Testing a local energy checked on a grid for a linear rotor in an axial field

(a) A linear rotor has H = L² + V with V = −16 cos θ + 2 cos³θ, in units of its rotational constant. E₀ is its lowest energy with L_z = 2. Writing ψ = f(θ) sin²θ e^(2iϕ) turns H into −∇² + V on f, where ∇²f = f″ + 5f′ cot θ, with weight sin⁵θ, and V gains the constant 6. With c = cos θ ∈ [−1, 1] and the constant 6 included, V = 2c³ − 16c + 6. Let C be the least value of Hξ/ξ at c = −1/2, 0 and 1/2, where ξ > 0 stands for f and has −ξ′/ξ = (2 − c) sin θ. Prove or refute the claim E₀ ≥ C.
(b) As in (a), with V = −16 cos θ + 6 cos³θ (which becomes 6c³ − 16c + 6) and −ξ′/ξ = (3/2 − 3c²) sin θ.
(c) As in (a), with V = −16 cos θ + 10 cos³θ (which becomes 10c³ − 16c + 6) and −ξ′/ξ = (3/2 − 7c²/2) sin θ.

Bounds are rounded outwards (lower ones down, upper ones up), and in the proof C is rounded towards E₀. Gaps and percentages come from the rounded numbers as printed.

(a) The local energy is 2c³ − 16c + 6 + (−7c² + 12c + 1) − (−c⁴ + 4c³ − 3c² − 4c + 4) = c⁴ − 2c³ − 4c² + 3, with the values
  c = −1/2: 1/16 + 1/4 − 1 + 3 = 37/16
  c = 0: 3
  c = 1/2: 1/16 − 1/4 − 1 + 3 = 29/16
so C = 29/16 > 1.812. But as c → 1 it tends to 1 − 2 − 4 + 3 = −2, which is lower, so Barta's inequality with ξ does not give C.

Take f = 1 + 5c/2 + 2c², so that f′ = (−4c − 5/2) sin θ. Averaging over the normalized measure, ⟨cⁿ⁺²⟩/⟨cⁿ⟩ = (n + 1)/(n + 7) and odd moments vanish, so ⟨c²⟩ = 1/7, ⟨c⁴⟩ = 1/21 and ⟨c⁶⟩ = 5/231. Then
  norm = ⟨4c⁴ + 10c³ + 41c²/4 + 5c + 1⟩ = 4/21 + 41/28 + 1 = 223/84
  kinetic = ⟨−16c⁴ − 20c³ + 39c²/4 + 20c + 25/4⟩ = −16/21 + 39/28 + 25/4 = 289/42
  potential = ⟨8c⁷ + 20c⁶ − 87c⁵/2 − 126c⁴ − 102c³ − 37c²/2 + 14c + 6⟩ = 100/231 − 6 − 37/14 + 6 = −1021/462
and E₀ ≤ (289/42 − 1021/462)/(223/84) = 4316/2453 < 1.760. That is less than C, so the claim is false.

A valid lower bound. For real W(θ), integrating ‖f′ + Wf‖² by parts gives H = A†A + U, with A = d/dθ + W and U = V + div W − W², where div W = W′ + 5W cot θ. As A†A ≥ 0, E₀ ≥ inf U, and a number lies under U if the difference can be written with no negative term. With W = a sin θ, U = 2c³ + a²c² + (6a − 16)c + 6 − a², and inf U is largest near a = 1.87. For W = 2 sin θ,
  div W = 12c and W² = 4 − 4c²
  U = 2c³ + 4c² − 4c + 2
  U − 29/25 = 2c³ + 4c² − 4c + 21/25 = (c − 2/5)²(2c + 24/5) + (4/5)(c − 3/10)² ≥ 0
so E₀ ≥ 29/25 = 1.16.

So 1.160 ≤ E₀ ≤ 1.760, a gap of 3.8% of the height above the bottom of the well (15.7). Numerically (uncertified) E₀ ≈ 1.6938. On the same scale the lower bound misses it by 3.4%, and the upper by 0.42%. C = 1.8125 lies above the numerical E₀ by 0.76% of that scale.

(b) The local energy is 6c³ − 16c + 6 + (15c − 24c³) − (−9c⁶ + 18c⁴ − 45c²/4 + 9/4) = 9c⁶ − 18c⁴ − 18c³ + 45c²/4 − c + 15/4, with the values
  c = −1/2: 9/64 − 9/8 + 9/4 + 45/16 + 1/2 + 15/4 = 533/64
  c = 0: 15/4
  c = 1/2: 9/64 − 9/8 − 9/4 + 45/16 − 1/2 + 15/4 = 181/64
so C = 181/64 > 2.828. But as c → 1 it tends to 9 − 18 − 18 + 45/4 − 1 + 15/4 = −13, which is lower, so Barta's inequality with ξ does not give C.

Take f = 1 + 2c + c², so that f′ = (−2c − 2) sin θ. Averaging over the normalized measure, ⟨cⁿ⁺²⟩/⟨cⁿ⟩ = (n + 1)/(n + 7) and odd moments vanish, so ⟨c²⟩ = 1/7, ⟨c⁴⟩ = 1/21 and ⟨c⁶⟩ = 5/231. Then
  norm = ⟨c⁴ + 4c³ + 6c² + 4c + 1⟩ = 1/21 + 6/7 + 1 = 40/21
  kinetic = ⟨−4c⁴ − 8c³ + 8c + 4⟩ = −4/21 + 4 = 80/21
  potential = ⟨6c⁷ + 24c⁶ + 20c⁵ − 34c⁴ − 66c³ − 28c² + 8c + 6⟩ = 40/77 − 34/21 − 4 + 6 = 208/231
and E₀ ≤ (80/21 + 208/231)/(40/21) = 136/55 < 2.473. That is less than C, so the claim is false.

A valid lower bound. With W = (bc² + a) sin θ, U = b²c⁶ + (2ab − b²)c⁴ + (8b + 6)c³ + (a² − 2ab)c² + (6a − 2b − 16)c + 6 − a², and inf U is largest near a = 1.80 and b = −0.769. For W = (7/4 − 11c²/16) sin θ,
  div W = 95c/8 − 11c³/2 and W² = −121c⁶/256 + 737c⁴/256 − 175c²/32 + 49/16
  U = 121c⁶/256 − 737c⁴/256 + c³/2 + 175c²/32 − 33c/8 + 47/16
  U − 21/10 = (c − 2/5)²[(1 − c)[(c + 1)[(1 − c)(121c/256 + 1089/1280) + 8503/6400] + 163/125] + 8/125] + (c − 1/2)² + (249/12500 − 449c/25000) ≥ 0
so E₀ ≥ 21/10 = 2.1.

So 2.100 ≤ E₀ ≤ 2.473, a gap of 3.0% of the height above the bottom of the well (12.5). Numerically (uncertified) E₀ ≈ 2.4053. On the same scale the lower bound misses it by 2.4%, and the upper by 0.54%. C ≈ 2.8281 lies above the numerical E₀ by 3.4% of that scale.

(c) The local energy is 10c³ − 16c + 6 + (16c − 28c³) − (−49c⁶/4 + 91c⁴/4 − 51c²/4 + 9/4) = 49c⁶/4 − 91c⁴/4 − 18c³ + 51c²/4 + 15/4, with the values
  c = −1/2: 49/256 − 91/64 + 9/4 + 51/16 + 15/4 = 2037/256
  c = 0: 15/4
  c = 1/2: 49/256 − 91/64 − 9/4 + 51/16 + 15/4 = 885/256
so C = 885/256 > 3.45. But as c → 1 it tends to 49/4 − 91/4 − 18 + 51/4 + 15/4 = −12, which is lower, so Barta's inequality with ξ does not give C.

Take f = 1 + 3c/2, so that f′ = −(3/2) sin θ. Averaging over the normalized measure, ⟨cⁿ⁺²⟩/⟨cⁿ⟩ = (n + 1)/(n + 7) and odd moments vanish, so ⟨c²⟩ = 1/7 and ⟨c⁴⟩ = 1/21. Then
  norm = ⟨9c²/4 + 3c + 1⟩ = 9/28 + 1 = 37/28
  kinetic = ⟨−9c²/4 + 9/4⟩ = −9/28 + 9/4 = 27/14
  potential = ⟨45c⁵/2 + 30c⁴ − 26c³ − 69c²/2 + 2c + 6⟩ = 10/7 − 69/14 + 6 = 5/2
and E₀ ≤ (27/14 + 5/2)/(37/28) = 124/37 < 3.36. That is less than C, so the claim is false.

A valid lower bound. With W = (kc² + bc + a) sin θ, U = k²c⁶ + 2bkc⁵ + (2ak + b² − k²)c⁴ + (2ab − 2bk + 8k + 10)c³ + (a² − 2ak − b² + 7b)c² + (−2ab + 6a − 2k − 16)c − a² − b + 6, and inf U is largest near a = 1.83, b = −0.511 and k = −0.830. For W = (−13c²/16 − c/2 + 29/16) sin θ,
  div W = −13c³/2 − 7c²/2 + 25c/2 + 1/2 and W² = −169c⁶/256 − 13c⁵/16 + 859c⁴/256 + 21c³/8 − 1531c²/256 − 29c/16 + 841/256
  U = 169c⁶/256 + 13c⁵/16 − 859c⁴/256 + 7c³/8 + 635c²/256 − 27c/16 + 823/256
  U − 729/250 = (c − 2/5)²[(c + 1)[(c − 4/5)²(169c/256 + 943/1280) + (1 − c)(4201/3200 − c) + 11/320] + 5463/128000] + (1/1024)(c + 4/5)² + (73c/800000 + 1/2500) ≥ 0
so E₀ ≥ 729/250 > 2.91.

So 2.91 ≤ E₀ ≤ 3.36, a gap of 4.2% of the height above the bottom of the well (10.8). Numerically (uncertified) E₀ ≈ 3.024. On the same scale the lower bound misses it by 1.1%, and the upper by 3.1%. C ≈ 3.457 lies above the numerical E₀ by 4.0% of that scale.